The order of the levels of a one-electron model of Hg

In the continuum in three dimensions, H = −½∇² + V(r) in atomic units, with V(r) = −(1 + 79/(1 + 4.3(e^(1.4r) − 1)))/r. The parameters are round model values. A level's label starts with its number of radial nodes plus ℓ + 1. In what order do the bound levels come, as 80 spin-½ particles fill them, and how short a proof does each step have?

Bounds are rounded outwards (lower ones down, upper ones up), and each staircase's heights away from the curve that it bounds, sometimes with an extra margin. Gaps between levels come from the printed numbers.

At a fixed energy ε, w = √r times the radial function obeys w″ = Qw in the variable ln r, with Q = (ℓ + ½)² + 2r²(V − ε). By Sturm's theorem its zeros count the sector's levels below ε, and raising Q can only remove zeros. So a staircase above Q can prove that one level is below ε, and a staircase below Q that the next is above. The table lists consecutive levels from a validated integration, leaving out the deepest, with the running number of states. It then gives the gap to the next level, between the middles of their intervals and relative to the lower one's binding energy, a separating ε, and the fewest steps found for the two staircases, with at most 60 each and round radii.

level | E between | states | gap | ε | steps
4p | −20.01 and −20.00 | 36 | 34% | −15 | 29 + 42
4d | −13.26 and −13.25 | 46 | 68% | −7 | 12 + 6
4f | −4.303 and −4.302 | 60 | 11% | – | none found
5s | −3.809 and −3.808 | 62 | 31% | – | none found
5p | −2.623 and −2.622 | 68 | 73% | −1.3 | 23 + 25
5d | −0.7188 and −0.7187 | 78 | 55% | – | none found
6s | −0.3231 and −0.3230 | 80 | 52% | – | none found
6p | −0.1557 and −0.1556 | 86 | 44% | – | none found
7s | −0.08793 and −0.08792 | 88 | 31% | – | none found
7p | −0.06045 and −0.06044 | 94 | – | – | –
In this model the 80 particles close the 6s shell, at least 0.167 below 6p.

One of these pairs of staircases is written out below. On a step of height ±k², let a be k times its length in ln r. Then y = w′/w becomes k(y + k tanh a)/(k + y tanh a) for +k², and k(y − k tan a)/(k + y tan a) for −k². A finite first step starts w at y = k, and the last step adds a zero if it's entered with y < −k. A wall is an infinitely high step, which starts w at zero or ends the count. Each row gives the radius where a step ends, its height (proved in interval arithmetic), a, the new y and the zeros so far. The proof itself uses unrounded a and y.

For 4d < −7, Q = 6.25 − 2r + 14r² − 1580r/(43e^(1.4r) − 33), and a staircase above Q must give at least two zeros:
r | height | a | y | zeros
0.039 | 6.26 | – | 2.502 | 0
0.061 | 1.23 | 0.4961 | 1.479 | 0
0.082 | −0.78 | 0.2613 | 0.8586 | 0
0.105 | −2.32 | 0.3766 | 0.2095 | 0
0.13 | −3.67 | 0.4091 | −0.5931 | 0
0.195 | −4.82 | 0.8902 | −4.959 | 0
0.45 | −6.7 | 2.165 | −0.2930 | 1
0.54 | −5.31 | 0.4201 | −1.402 | 1
0.65 | −3.04 | 0.3233 | −2.719 | 1
0.83 | 1.68 | 0.3168 | −6.505 | 1
1.35 | 20.59 | 2.207 | 5.199 | 2
∞ | wall | – | – | 2

For 4f > −7, Q = 12.25 − 2r + 14r² − 1580r/(43e^(1.4r) − 33), and a staircase below Q must give no zeros:
r | height | a | y | zeros
0.11 | 2.07 | – | 1.439 | 0
0.155 | 0.28 | 0.1815 | 1.031 | 0
0.205 | −0.91 | 0.2667 | 0.5945 | 0
0.51 | −1.71 | 1.192 | −1.256 | 0
0.71 | 0.17 | 0.1364 | −2.043 | 0
∞ | 4.4 | – | k ≈ 2.098 | 0